Uncertainty principles compared for a three-term power-law potential in three dimensions

(a) A particle in three dimensions has H = −∇² + V with V = r²/4 − 4/r + 10/r² (ħ²/2m = 1). E₀ is its lowest energy with angular momentum ℓ = 1. Find which inequalities for the kinetic energy T bound E₀, and how well.
(b) As in (a), with V = r²/4 − 10/r + 10/r².
(c) As in (a), with V = r²/4 − 16/r + 10/r².

Bounds are rounded outwards (lower ones down, upper ones up). Gaps and percentages come from the rounded numbers as printed.

(a) Writing ψ = rYf(r), with Y a spherical harmonic, makes f a radial function in 5 dimensions, with ∇²f = f″ + 4f′/r and weight r⁴.

The radial field r^q has divergence (q + 4)r^(q − 1), so Cauchy–Schwarz gives 4T⟨r^(2q)⟩ ≥ (q + 4)²⟨r^(q − 1)⟩². The power means ⟨r^k⟩^(1/k) grow with k.

Hardy, q = −1. T ≥ (9/4)⟨1/r²⟩, so H ≥ U = r²/4 − 4/r + 49/(4r²), and
  r²(U − 379/200) = r⁴/4 − 379r²/200 − 4r + 49/4 = (1/4)(r² − 11/2)² + (64/75)(r − 75/32)² + r²/600 ≥ 0
gives E₀ ≥ 379/200 = 1.895.

Coulomb, q = 0. With s = 1/⟨1/r⟩, T ≥ 4/s², while ⟨r²⟩ ≥ s², ⟨1/r⟩ = 1/s and ⟨1/r²⟩ ≥ 1/s². So ⟨H⟩ ≥ F = s²/4 − 4/s + 14/s², and
  s²(F − 11/5) = s⁴/4 − 11s²/5 − 4s + 14 = (1/4)(s² − 6)² + (4/5)(s − 5/2)² ≥ 0
gives E₀ ≥ 11/5 = 2.2.

Heisenberg, q = 1. With s = √⟨r²⟩, T ≥ 25/(4s²). But ⟨1/r⟩ ≥ 1/s points the wrong way for −4/r, so the minimum of s²/4 − 4/s + 65/(4s²), about 2.555, is not shown to be a bound.

Sharing T. A share α holds off the attraction, as αT − 4⟨1/r⟩ ≥ −1/α by q = 0, and the rest uses q = 1, with s = √⟨r²⟩ and T ≥ 25/(4s²). The best share is near 1. For α = 3/4 the rest is at least F = s²/4 + 185/(16s²), and
  s²(F − 17/5) = s⁴/4 − 17s²/5 + 185/16 = (1/4)(s² − 34/5)² + 1/400 ≥ 0
gives E₀ ≥ −4/3 + 17/5 = 31/15 > 2.066.

Upper bound. The mean energy of any trial state is at least E₀. The state f = r² e^(−a²r²/2) has ⟨rⁿ⁺²⟩/⟨rⁿ⟩ = (n + 9)/(2a²) and ⟨r⟩ = 128/(35√π·a), and kinetic energy 23a²/14. So ⟨H⟩ = 23a²/14 + 9/(8a²) − 128a/(35√π) + 20a²/7, which has a minimum near a = 0.772, and a = 3/4 gives E₀ ≤ 207/224 + 2 − 96/(35√π) + 45/28 < 2.984.

So 2.200 ≤ E₀ ≤ 2.984, a gap of 52% of the height above the bottom of the well (1.51). Numerically (uncertified) E₀ ≈ 2.9677. On the same scale the lower bounds 1.895, 2.200 and 2.066 miss it by 71%, 51% and 60%, and the upper by 1.1%.

(b) Hardy, q = −1. T ≥ (9/4)⟨1/r²⟩, so H ≥ U = r²/4 − 10/r + 49/(4r²), and
  r²(U + 1) = r⁴/4 + r² − 10r + 49/4 = r(r − 2)²(r/4 + 1) + 4(r − 7/4)² ≥ 0
gives E₀ ≥ −1.

Coulomb, q = 0. With s = 1/⟨1/r⟩, T ≥ 4/s², while ⟨r²⟩ ≥ s², ⟨1/r⟩ = 1/s and ⟨1/r²⟩ ≥ 1/s². So ⟨H⟩ ≥ F = s²/4 − 10/s + 14/s², and
  s²(F + 1/2) = s⁴/4 + s²/2 − 10s + 14 = (s − 2)²(s²/4 + s + 7/2) ≥ 0
gives E₀ ≥ −1/2 = −0.5.

Heisenberg, q = 1. With s = √⟨r²⟩, T ≥ 25/(4s²). But ⟨1/r⟩ ≥ 1/s points the wrong way for −10/r, so the minimum of s²/4 − 10/s + 65/(4s²), about 0.01971, is not shown to be a bound.

Sharing T. A share α holds off the attraction, as αT − 10⟨1/r⟩ ≥ −25/(4α) by q = 0, and the rest uses q = 1, with s = √⟨r²⟩ and T ≥ 25/(4s²). The best share is near 1. For α = 15/16 the rest is at least F = s²/4 + 665/(64s²), and
  s²(F − 161/50) = s⁴/4 − 161s²/50 + 665/64 = (1/4)(s² − 161/25)² + 889/40000 ≥ 0
gives E₀ ≥ −20/3 + 161/50 = −517/150 > −3.447.

Upper bound. Take f = φ = r^(13/4) e^(−5r/2), so that f′/φ = 13/(4r) − 5/2. Averaging over the normalized φ², ⟨rⁿ⁺¹⟩/⟨rⁿ⟩ = (2n + 23)/10, so ⟨1/r²⟩ = 100/399, ⟨1/r⟩ = 10/21 and ⟨r²⟩ = 23/4. Then
  kinetic = ⟨25/4 − 65/(4r) + 169/(16r²)⟩ = 25/4 − 325/42 + 4225/1596 = 925/798
  potential = ⟨r²/4 − 10/r + 10/r²⟩ = 23/16 − 100/21 + 1000/399 = −1741/2128
and E₀ ≤ 925/798 − 1741/2128 = 311/912 < 0.342.

So −0.500 ≤ E₀ ≤ 0.342, a gap of 41% of the height above the bottom of the well (2.03). Numerically (uncertified) E₀ ≈ 0.3248. On the same scale the lower bounds −1.000, −0.500 and −3.447 miss it by 65%, 41% and 186%, and the upper by 0.85%.

(c) Hardy, q = −1. T ≥ (9/4)⟨1/r²⟩, so H ≥ U = r²/4 − 16/r + 49/(4r²), and
  r²(U + 469/100) = r⁴/4 + 469r²/100 − 16r + 49/4 = (1/4)(r² − 2)² + (256/45)(r − 45/32)² + r²/900 ≥ 0
gives E₀ ≥ −469/100 = −4.69.

Coulomb, q = 0. With s = 1/⟨1/r⟩, T ≥ 4/s², while ⟨r²⟩ ≥ s², ⟨1/r⟩ = 1/s and ⟨1/r²⟩ ≥ 1/s². So ⟨H⟩ ≥ F = s²/4 − 16/s + 14/s², and
  s²(F + 39/10) = s⁴/4 + 39s²/10 − 16s + 14 = (s − 8/5)²(s²/4 + 4s/5 + 741/350) + (648/175)(s − 137/90)² ≥ 0
gives E₀ ≥ −39/10 = −3.9.

Heisenberg, q = 1. With s = √⟨r²⟩, T ≥ 25/(4s²). But ⟨1/r⟩ ≥ 1/s points the wrong way for −16/r, so the minimum of s²/4 − 16/s + 65/(4s²), about −3.071, is not shown to be a bound.

Sharing T. A share α holds off the attraction, as αT − 16⟨1/r⟩ ≥ −16/α by q = 0, and the rest uses q = 1, with s = √⟨r²⟩ and T ≥ 25/(4s²). The best share is near 1. For α = 15/16 the rest is at least F = s²/4 + 665/(64s²), and
  s²(F − 77/24) = s⁴/4 − 77s²/24 + 665/64 = (1/4)(s² − 77/12)² + 7/72 ≥ 0
gives E₀ ≥ −256/15 + 77/24 = −1663/120 > −13.859.

Upper bound. Take f = φ = r³ e^(−3r), so that f′/φ = 3/r − 3. Averaging over the normalized φ², ⟨rⁿ⁺¹⟩/⟨rⁿ⟩ = (n + 11)/6, so ⟨1/r²⟩ = 2/5, ⟨1/r⟩ = 3/5 and ⟨r²⟩ = 11/3. Then
  kinetic = ⟨9 − 18/r + 9/r²⟩ = 9 − 54/5 + 18/5 = 9/5
  potential = ⟨r²/4 − 16/r + 10/r²⟩ = 11/12 − 48/5 + 4 = −281/60
and E₀ ≤ 9/5 − 281/60 = −173/60 < −2.883.

So −3.900 ≤ E₀ ≤ −2.883, a gap of 32% of the height above the bottom of the well (3.14). Numerically (uncertified) E₀ ≈ −2.8941. On the same scale the lower bounds −4.690, −3.900 and −13.859 miss it by 57%, 32% and 349%, and the upper by 0.35%.